A moment hierarchy for spins 5/2 on an 8-site fragment of the triangular lattice

All 8 sites have spin s = 5/2. H = Σ J Sᵢ·Sⱼ over 11 bonds:
J = 1 on 1–2, 1–5, 1–6, 2–3, 2–6, 3–4, 3–7, 4–7, 4–8, 5–6, 7–8
It has 1,679,616 states and 8 site symmetries. Enclose its ground-state energy E₀.

Bounds are rounded outwards (lower ones down, upper ones up). Gaps and percentages come from the printed bounds.

Luttinger–Tisza. As a matrix, J + diag(μ) ⪰ 0 for μ = 1 on {1,4,6,7}, 3 on {2,3} and 2 on {5,8}. Then H + ½Σ μSᵢ² is a sum of squares, and E₀ ≥ −½Σ μ s(s+1) = −½(4×1×8.75 + 2×3×8.75 + 2×2×8.75) ≥ −61.250. With s² instead, unentangled states have ⟨H⟩ ≥ −43.750.

Or split H into solvable pieces and their symmetry images, and add up the minima. S(A) sums the spins on the sites A:
  (1/4) S(1,6)·S(2,5) ≥ −(1/4)×5×(5 + 1) = −15/2; likewise S(3,8)·S(4,7)
  (1/2) S₂·S(1,3,6) ≥ −(1/2)×(5/2)×(15/2 + 1) = −85/8; likewise S₃·S(2,4,7)
  (1/8) S(1,2,6)² ≥ (1/8)×(1/2)×(3/2) = 3/32; likewise S(3,4,7)²
  (3/8) S(1,5,6)² ≥ (3/8)×(1/2)×(3/2) = 9/32; likewise S(4,7,8)²
Pairs in several pieces get their full J: 1/2 + 2×1/4 = 1 on 1–2; 3/4 + 1/4 = 1 on 1–5, 1–6; 2×1/2 = 1 on 2–3 (and pairs equivalent by symmetry). Subtract the squares' s(s+1) terms, 3×(35/4) = 105/4. So E₀ ≥ −2×15/2 − 2×85/8 + 2×3/32 + 2×9/32 − 105/4 = −247/4. Luttinger–Tisza's optimum would make 0.5 S₂·S(1,3,6) ≈ −13.1, below its minimum.

From above, couple spins of sizes a and b to c (a ⊗ b → c), step by step. In a coupled state Sᵢ acts as gᵢS(A) (projection theorem), with g = 1 at first. Joining A to B adds the energy K times the product S(A)·S(B), where K = Σ J gᵢgⱼ over the bonds between them:
  Align S(1,6) to 5: g = 1/2, inner bonds 1×6.25 = 6.25.
  Align S(4,7) to 5: g = 1/2, inner bonds 1×6.25 = 6.25.
  S(1,6) with S₅, 5 ⊗ 5/2 → 5/2: product (8.75 − 30 − 8.75)/2 = −15, K = 2×1×(1/2) = 1, energy −15; g scales by (30 − 15)/8.75 = 12/7 and −5/7.
  S(1,5,6) with S₃, 5/2 ⊗ 5/2 → 5: product (30 − 8.75 − 8.75)/2 = 6.25, K = 0, energy 0; g scales by 1/2 and 1/2.
  S(1,3,5,6) with S₂, 5 ⊗ 5/2 → 5/2: product (8.75 − 30 − 8.75)/2 = −15, K = 2×1×(3/7) + 1×(1/2) = 19/14, energy −285/14; g scales by (30 − 15)/8.75 = 12/7 and −5/7.
  S(1,2,3,5,6) with S₈, 5/2 ⊗ 5/2 → 5: product (30 − 8.75 − 8.75)/2 = 6.25, K = 0, energy 0; g scales by 1/2 and 1/2.
  S(1,2,3,5,6,8) with S(4,7), 5 ⊗ 5 → 0: product (0 − 30 − 30)/2 = −30, K = 2×1×(3/7)×(1/2) + 2×1×(1/2)×(1/2) = 13/14, energy −195/7.
So E₀ ≤ 2×6.25 − 15 − 285/14 − 195/7 = −355/7, with S = 0.

Matrix-product states of spin 0 keeping 10 and 21 multiplets (0.8 s) certify E₀ ≤ −52.205 and −52.205. From below, minimize ⟨H⟩ over moments that obey ⟨O†O⟩ ≥ 0 for O in a growing span of operators, and two commutator conditions that any ground state meets. Quadratics are Sᵢ·Sⱼ, Sᵢ×Sⱼ and the symmetric traceless tensors SᵢᵃSⱼᵇ (also with i = j). Gaps are relative to the best trial energy, −52.205:
  the identity and the 8 spins, which is Luttinger–Tisza with the best μ (10 moments, <0.1 s): E₀ ≥ −61.250, gap 17%
  + quadratics on the 11 bonds (61 moments, <0.1 s): E₀ ≥ −52.514, gap 0.59%
  + quadratics on 17 pairs within distance 2 (90 moments, <0.1 s): E₀ ≥ −52.331, gap 0.24%
  + quadratics on all 28 pairs (109 moments, 0.1 s): E₀ ≥ −52.328, gap 0.24%
  + ⟨[H, Sᵢ·Sⱼ×Sₖ]⟩ = 0 (109 moments, 0.1 s): E₀ ≥ −52.318, gap 0.22%
  + ⟨[O†, [H, O]]⟩ ≥ 0 (109 moments, 0.4 s): E₀ ≥ −52.286, gap 0.16%
  + Sᵢ(Sⱼ·Sₖ) and Sᵢ·Sⱼ×Sₖ on connected sites (297 moments, 0.5 s): E₀ ≥ −52.247, gap 0.080%
So −6.5309 ≤ E₀/8 ≤ −6.5256. Entanglement gains at least −43.75 + 52.205 = 8.455, and the enclosure's width, 0.042, is 0.50% of that.

The quadratics gain 8.922 in reaching −52.328. That bound falls to −53.040 (8% of the gain lost) without Sᵢ·Sⱼ, falls to −58.665 (71% of the gain lost) without Sᵢ×Sⱼ and barely changes without the tensors.

Uncertified mean ⟨Sᵢ·Sⱼ⟩ in the last relaxation (trial state in brackets), for 26 of the 28 pairs:
  distance 1: −6.88 (−7.13) on 4 pairs like 1–2, −7.22 (−7.45) on 4 pairs like 1–5, 5.27 (6.25) on 2 pairs like 1–6, −6.39 (−6.35) on 2–3
  distance 2: 5.23 (5.45) on 4 pairs like 1–3, 6.11 (6.12) on 2 pairs like 2–5
  distance 3: −4.92 (−5.38) on 4 pairs like 1–4
  distance 4: 4.68 (4.90) on 4 pairs like 1–8
  distance 5: −4.61 (−4.61) on 5–8
The pieces' gap of 18% arises as the trial state's unrounded correlations give 0.25 S(1,6)·S(2,5) ≈ −7.29 against −7.5, 0.5 S₂·S(1,3,6) ≈ −10.31 against −10.625, 0.125 S(1,2,6)² ≈ 1.3 against 3/32 and 0.375 S(1,5,6)² ≈ 3.3 against 9/32.

With ⟨H⟩ at most the trial energy, quadratics and commutators certify that in any ground state ⟨Sᵢ·Sⱼ⟩, averaged over the 2 pairs like 1–6, is in [3.86, 6.25], out of [−8.75, 6.25]. Likewise S(S+1) ≤ 0.4, so the total spin is 0.